Delsarte–Yudin and Cohn–Woo three-point bounds for 47 particles on the sphere S⁷ with the logarithmic repulsion −ln r

N = 47 classical particles lie on the unit sphere in ℝ⁸, and r is the chord between two. The energy E sums −ln r over all 1081 pairs, and E₀ is its minimum.

Bounds are rounded outwards (lower ones down, upper ones up). The percentages that pairs and triples leave or close come from the printed bounds.

With t = x·y = 1 − r²/2, a pair has f(t) = −½ ln(2 − 2t). The zonal polynomials of S⁷ are P₁ = t, P₂ = (8t² − 1)/7, P₃ = (10t³ − 3t)/7, P₄ = (40t⁴ − 20t² + 1)/21, P₅ = (56t⁵ − 40t³ + 5t)/21, … By the addition theorem, each structure factor S_k = 1 + (2/47) Σ_pairs P_k(t) is a sum of squares. For h = Σ c_k P_k,
E = 1104.5 c₀ − 23.5 h(1) + Σ_pairs (f − h) + 23.5 Σ_(k≥1) c_k S_k,
so E₀ ≥ 1104.5 c₀ − 23.5 h(1) if h ≤ f and c₁, c₂, … ≥ 0.

Where should h touch f? The uniform moments are ⟨t^j⟩ = 0, 1/8, 0, 3/80, 0, … If S₁ to S_m vanished, a particle's 46 partners would have Σ t^j = 47⟨t^j⟩ − 1 = −1, 39/8, −1, 61/80, −1, … up to j = m. Rule m, the Gauss or Radau quadrature for these sums, puts w partners at each root t of a polynomial. As f's derivatives are nonnegative, its Hermite interpolant there is an h ≤ f. Each has c_k ≥ 0, and proves E₀ ≥ 23.5 Σ w f. The last column is the rule's own 1 + Σ w P_(m+1)(t), which no real configuration can make negative. All entries are calculated from the unrounded t and w.
m | polynomial | t (w) | f(t) | lower bound | S_(m+1)
1 | 46t + 1 | −0.022 (46) | −0.3573 | −386.3 | −5.5
2 | (t + 1)(360t − 31) | −1 (4.57), 0.086 (41.43) | −0.6931, −0.3016 | −368.02 | −5.1
3 | 304t² + 56t − 31 | −0.424 (18.13), 0.240 (27.87) | −0.5235, −0.2092 | −360.040 | −0.15
4 | (t + 1)(310t² + 50t − 31) | −1 (0.15), −0.407 (18.55), 0.246 (27.29) | −0.6931, −0.5173, −0.2056 | −359.923 | 1.8
At m = 5, 30t³ + 280t² + 47t − 28 has a root outside (−1, 1). Rule 4 has S₆ = 2.0, S₇ = 0.23, S₈ = 0.78, S₉ = 1.1, S₁₀ = 1.3, and nothing negative up to k = 18, so by duality those degrees add nothing.

For an explicit h of degree 4, round the nodes to −1, −0.4, −0.4, 0.2, 0.2 (doubled where h is tangent). Calculated unrounded and shown to 6 decimals, f's divided differences are
order 0: −0.693147, −0.51481, −0.51481, −0.235002, −0.235002
order 1: 0.297229, 0.357143, 0.466346, 0.625
order 2: 0.099856, 0.182006, 0.264423
order 3: 0.068458, 0.137361
order 4: 0.057419
h = −0.693147 + 0.297229(t + 1) + 0.099856(t + 1)(t + 0.4) + 0.068458(t + 1)(t + 0.4)² + 0.057419(t + 1)(t + 0.4)²(t − 0.2)
= −0.34686 + 0.50091t + 0.257532t² + 0.160328t³ + 0.057419t⁴
= −0.312515 + 0.549009 P₁ + 0.250461 P₂ + 0.11223 P₃ + 0.030145 P₄.
Here f − h = (t + 1)(t + 0.4)²(t − 0.2)² f⁽⁵⁾(ξ)/120 ≥ 0, h(1) = 0.62933 and E₀ ≥ −359.97.

Could real particles follow rule 4? Call its shells A, B, C. The polynomials ℓ_a = Σ ℓ_ak P_k that are 1 on shell a and 0 on the others are 0.0338 + 0.2183 P₁ + 1.1845 P₂, 0.3119 − 1.9488 P₁ − 2.2607 P₂, 0.6543 + 1.7305 P₁ + 1.0762 P₂. Sums of their products would be uniform averages, so a pair in shell c, at t, would carry 47 Σ ℓ_ak ℓ_bk P_k(t)/n_k − ℓ_a(1)δ_bc − ℓ_b(1)δ_ac triangles with the other sides a and b, where n_k = 1, 8, 35 counts harmonics. The table uses the unrounded t and ℓ, and takes each triangle on one of its sides.
ab on c | Gram determinant | count
AA on A | −4 | −1.216
AB on A | −1.98 | 3.298
AC on A | −0.569 | −2.928
BB on A | −0.663 | −10.879
BC on A | −0.026 | 26.136
CC on A | −0.241 | 4.084
BB on B | 0.368 | 3.604
BC on B | 0.69 | 14.041
CC on B | 0.664 | 13.033
CC on C | 0.849 | 17.407
The count is negative for AA on A, AC on A and BB on A. The count is positive, although a negative determinant forbids the triangle, for AB on A, BC on A and CC on A.

For three distinct particles x, y, z let u = x·y, v = x·z, p = y·z − uv and q = (1 − u²)(1 − v²). The zonal polynomials of the azimuths about x become Q₀ = 1, Q₁ = p, Q₂ = (7p² − q)/6, Q₃ = (3p³ − pq)/2, Q₄ = (33p⁴ − 18p²q + q²)/16, Q₅ = (143p⁵ − 110p³q + 15pq²)/48, … Averaged over triples, M_k[i, j] = 45⟨u^i v^j Q_k⟩ + ⟨u^(i+j) (1 − u²)^k⟩ is positive semidefinite, by the same addition theorem, and the Gram determinant requires q ≥ p². A semidefinite program adds this up to total degree D, and interval arithmetic verifies its bound.
D | moments | nearest shells t (w) with w > 0.06, uncertified | lower bound | seconds
8 | 40 | −0.83 (0.3), −0.4 (18.4), 0.25 (27.2) | −359.901 | 0.2
10 | 66 | −0.75 (0.6), −0.4 (17.5), −0.13 (1.1), 0.25 (26.8) | −359.884 | 1.5
12 | 101 | −0.83 (0.1), −0.5 (8.1), −0.33 (10.7), 0.08 (1.6), 0.25 (25.5) | −359.871 | 2.2
14 | 146 | −0.52 (5.8), −0.38 (10.1), −0.25 (3.1), 0.21 (11), 0.27 (16) | −359.867 | 7.4
16 | 203 | …, −0.4 (7), −0.29 (6.1), 0.19 (6.6), 0.26 (20.2), 0.37 (0.2) | no gain | 20

The best of 1000 numerical descents has, numerically, 6 kinds of site (18 + 9 + 6 + 6 + 6 + 2), with t from −0.582 to 0.450. Its verified energy gives −359.867 ≤ E₀ ≤ −359.605. Random positions average −333.31, so the correlation energy (the amount that the upper bound saves) is 26.30. Pairs alone leave 1.2% of the correlation energy. Triples close 6.9% of that at D = 8, 12.3% at D = 10, 16.4% at D = 12, 17.6% at D = 14 and 17.6% at D = 16, leaving 1.0%.

At D = 10 the gain over pairs (uncertified) falls to 86% without M₀, 16% without M₁, 33% without M₂ and 32% without M₃. It stays above 95% without any one of q ≥ p², M₄ and M₅. At D = 16, S₁ to S₆ are 0, 0, 0, 0.0058, 1.9, 1.7 in the relaxed optimum (where 0 means under 10⁻⁴) and 0, 0.00013, 0.0058, 0.12, 1.9, 1.4 in the trial. On the trial, the certificate's slack comes from M₃ (41%), penalized triangles (27%), M₂ (20%), M₄ (7%) and smaller terms (5%). No pair's slack can exceed the gap, so interval bounds on it show that a ground state has every r ≥ 0.19.